Forces and potentials from energy bounds for ¹A₁, ³B₂ and ¹B₂ in Li₂H₂⁶⁺ (R × 2R rectangle, R = 1.25 bohr)

Two electrons move in the continuum around fixed nuclei: Li(1), H(1), H(2) and Li(2) go round a rectangle, whose side Li(1)–H(1) is R and whose side H(1)–H(2) is 2R, where R = 1.25. In atomic units Ĥ = h₁ + h₂ + 1/r₁₂, with h = −∇²/2 − 3/r_Li(1) − 1/r_H(1) − 1/r_H(2) − 3/r_Li(2). Energies omit the nuclear repulsion, 2·3/1.25 + 1/2.5 + 9/2.5 + 2·3/2.795 ≈ 10.947. The point group is C2v, with Li(1) at (0, −1.25, −0.31), H(1) at (0, −1.25, 0.94), H(2) at (0, 1.25, 0.94) and Li(2) at (0, 1.25, −0.31). In each of the sectors ¹A₁ (totally symmetric), ³B₂ (transforming like y) and ¹B₂, the levels are E₀ ≤ E₁ ≤ …, with each multiplet counted once. What does an enclosure of E₀ prove about the exact state?

Bounds are rounded outwards (lower ones and ρ down, upper ones up), and the factor 2λ + 2c − s is rounded up. Relative widths come from the printed numbers.

Certified lower bounds on the levels of h include −6.910 (1a₁), −6.855 (1b₂), −4.045 (2a₁) and −3.606 (2b₂). Their sums bound the levels of Ĥ, as the repulsion is positive. Bazley's projection, 1/r₁₂ ≥ (Q r₁₂ Q)⁻¹ with Q spanned by the pairs of 27 orbitals, restores part of it:

sector | some low configurations without repulsion | Bazley's E₀ ≥ | Bazley's E₁ ≥
¹A₁ | (1a₁)² −13.820, (1b₂)² −13.710, 1a₁ 2a₁ −10.955 | −13.360 | −12.238
³B₂ | 1a₁ 1b₂ −13.765, 1b₂ 2a₁ −10.900, 1a₁ 2b₂ −10.516 | −13.357 | −10.367
¹B₂ | 1a₁ 1b₂ −13.765, 1b₂ 2a₁ −10.900, 1a₁ 2b₂ −10.516 | −12.243 | −10.347

A normalized ψ of K correlated Gaussians has λ = ⟨Ĥ⟩ and r = (Ĥ − λ)ψ. Even with half its kinetic energy, h is certified to stay above −14. So with T the electrons' kinetic energy and any s > 0, Ĥ + c ≥ (T + s)/2 for c = 28 + s/2. Given ρ ≤ E₁ and μ ≥ ⟨r|(Ĥ + c)⁻¹|r⟩, the weighted Temple inequality bounds λ − E₀ by ε = μ(ρ + c)/(ρ − λ). Where Bazley's bound on E₀ is closer, ε is the distance to that. The part χ of ψ orthogonal to the exact state lies above ρ and has ⟨χ|Ĥ − E₀|χ⟩ ≤ ε, so ‖χ‖² ≤ b = ε/(ρ − λ) and ⟨χ|T|χ⟩ ≤ τ = 2ε + (2λ + 2c − s)b. By hydrogen's inequality ⟨χ|1/r|χ⟩ ≤ ‖χ‖‖∇χ‖, its 1/r₁₂ is at most √(bτ), and its Σ1/r over both electrons twice that. For an operator A ≥ 0, √⟨A⟩ obeys the triangle inequality, so the exact mean lies between the two values (√⟨ψ|A|ψ⟩ ± √⟨χ|A|χ⟩)², once the larger is divided by 1 − b. Each step is rounded outwards, with μ covering the rounding of λ, and each ± has one more unit in its last digit for the rounding of the root before it.

¹A₁ has ρ = −12.238, s = 5 and c = 30.5. Some smaller bases give:

K | λ | μ | ε | b | τ | √(T in ψ) ± √τ | exact T
32 | −13.35598 | 0.000512 | 0.00402 | 0.00360 | 0.114 | 2.981 ± 0.339 | [6.9, 11.1]
64 | −13.356175 | 6.09×10⁻⁵ | 0.000995 | 0.000890 | 0.0281 | 2.981 ± 0.169 | [7.9, 10.0]
128 | −13.356195 | 6.85×10⁻⁶ | 0.000112 | 0.000101 | 0.00319 | 2.9813 ± 0.0566 | [8.55, 9.23]

At K = 256 (100 s), λ = −13.3561979 and μ = 1.28×10⁻⁶. Rounding up, ε = 0.0000210, b = 0.0000210/1.1181979 = 1.88×10⁻⁵, τ = 2·0.0000210 + 29.29·1.88×10⁻⁵ = 0.000593 and √(bτ) = 0.000106.

A | mean in ψ | its root ± √(bound in χ) | exact mean | relative width
T | 8.88830 | 2.9813 ± 0.0245 | [8.74, 9.04] | 3.4%
1/r₁₂ | 0.40982 | 0.6402 ± 0.0104 | [0.396, 0.424] | 6.8%
Σ1/r_Li(1) | 3.37762 | 1.8378 ± 0.0147 | [3.32, 3.44] | 3.6%
Σ1/r_H(1) | 1.19431 | 1.0928 ± 0.0147 | [1.162, 1.227] | 5.4%

³B₂ has ρ = −10.367, s = 5 and c = 30.5. Some smaller bases give:

K | λ | μ | ε | b | τ | √(T in ψ) ± √τ | exact T
16 | −13.3525 | 0.00209 | 0.0045 | 0.00151 | 0.0533 | 2.987 ± 0.232 | [7.5, 10.4]
32 | −13.35333 | 0.000302 | 0.00204 | 0.000684 | 0.0242 | 2.987 ± 0.157 | [8.0, 9.9]
64 | −13.353452 | 3.06×10⁻⁵ | 0.000207 | 6.94×10⁻⁵ | 0.00245 | 2.9867 ± 0.0496 | [8.62, 9.22]

At K = 128 (28 s), λ = −13.3534633 and μ = 3.94×10⁻⁶. Rounding up, ε = 0.0000266, b = 0.0000266/2.9864633 = 8.91×10⁻⁶, τ = 2·0.0000266 + 29.30·8.91×10⁻⁶ = 0.000315 and √(bτ) = 5.30×10⁻⁵.

A | mean in ψ | its root ± √(bound in χ) | exact mean | relative width
T | 8.92007 | 2.9866 ± 0.0179 | [8.81, 9.03] | 2.5%
1/r₁₂ | 0.407209 | 0.63813 ± 0.00730 | [0.397, 0.417] | 4.9%
Σ1/r_Li(1) | 3.38206 | 1.8390 ± 0.0104 | [3.343, 3.421] | 2.3%
Σ1/r_H(1) | 1.19420 | 1.0928 ± 0.0104 | [1.171, 1.218] | 3.9%

¹B₂ has ρ = −10.347, s = 5 and c = 30.5. Some smaller bases give:

K | λ | μ | ε | b | τ | √(T in ψ) ± √τ | exact T
32 | −12.0649 | 0.00120 | 0.0141 | 0.00821 | 0.290 | 2.680 ± 0.540 | [4.5, 10.5]
64 | −12.06543 | 0.000164 | 0.00193 | 0.00113 | 0.0399 | 2.680 ± 0.201 | [6.1, 8.4]
128 | −12.065497 | 2.05×10⁻⁵ | 0.000241 | 0.000141 | 0.00498 | 2.6795 ± 0.0707 | [6.80, 7.57]

At K = 256 (100 s), λ = −12.0655049 and μ = 3.06×10⁻⁶. Rounding up, ε = 0.0000359, b = 0.0000359/1.7185049 = 2.09×10⁻⁵, τ = 2·0.0000359 + 31.87·2.09×10⁻⁵ = 0.000738 and √(bτ) = 0.000125.

A | mean in ψ | its root ± √(bound in χ) | exact mean | relative width
T | 7.17982 | 2.6795 ± 0.0273 | [7.03, 7.33] | 4.2%
1/r₁₂ | 1.53949 | 1.2408 ± 0.0113 | [1.511, 1.568] | 3.7%
Σ1/r_Li(1) | 3.05925 | 1.7491 ± 0.0160 | [3.00, 3.12] | 3.9%
Σ1/r_H(1) | 1.21467 | 1.1021 ± 0.0160 | [1.179, 1.251] | 5.9%

The total energy E is E₀ ∈ [λ − ε, λ] plus the centres' own [10.9466, 10.9467]. The virial theorem gives the force on a uniform stretch, −R dE/dR = E + ⟨T⟩:

state | E | E + ⟨T⟩ | dE/dR | the frame tends to
¹A₁ | [−2.4097, −2.4094] | [6.3303, 6.6306] | [−5.31, −5.06] | expand
³B₂ | [−2.4069, −2.4067] | [6.4031, 6.6233] | [−5.30, −5.12] | expand
¹B₂ | [−1.1190, −1.1188] | [5.9110, 6.2112] | [−4.97, −4.72] | expand

The exact means are ordered (with overlapping ones in braces) as follows.
T: ¹B₂ < {¹A₁, ³B₂}
1/r₁₂: {¹A₁, ³B₂} < ¹B₂
Σ1/r_Li(1): ¹B₂ < {¹A₁, ³B₂}
Σ1/r_H(1): {¹A₁, ³B₂, ¹B₂}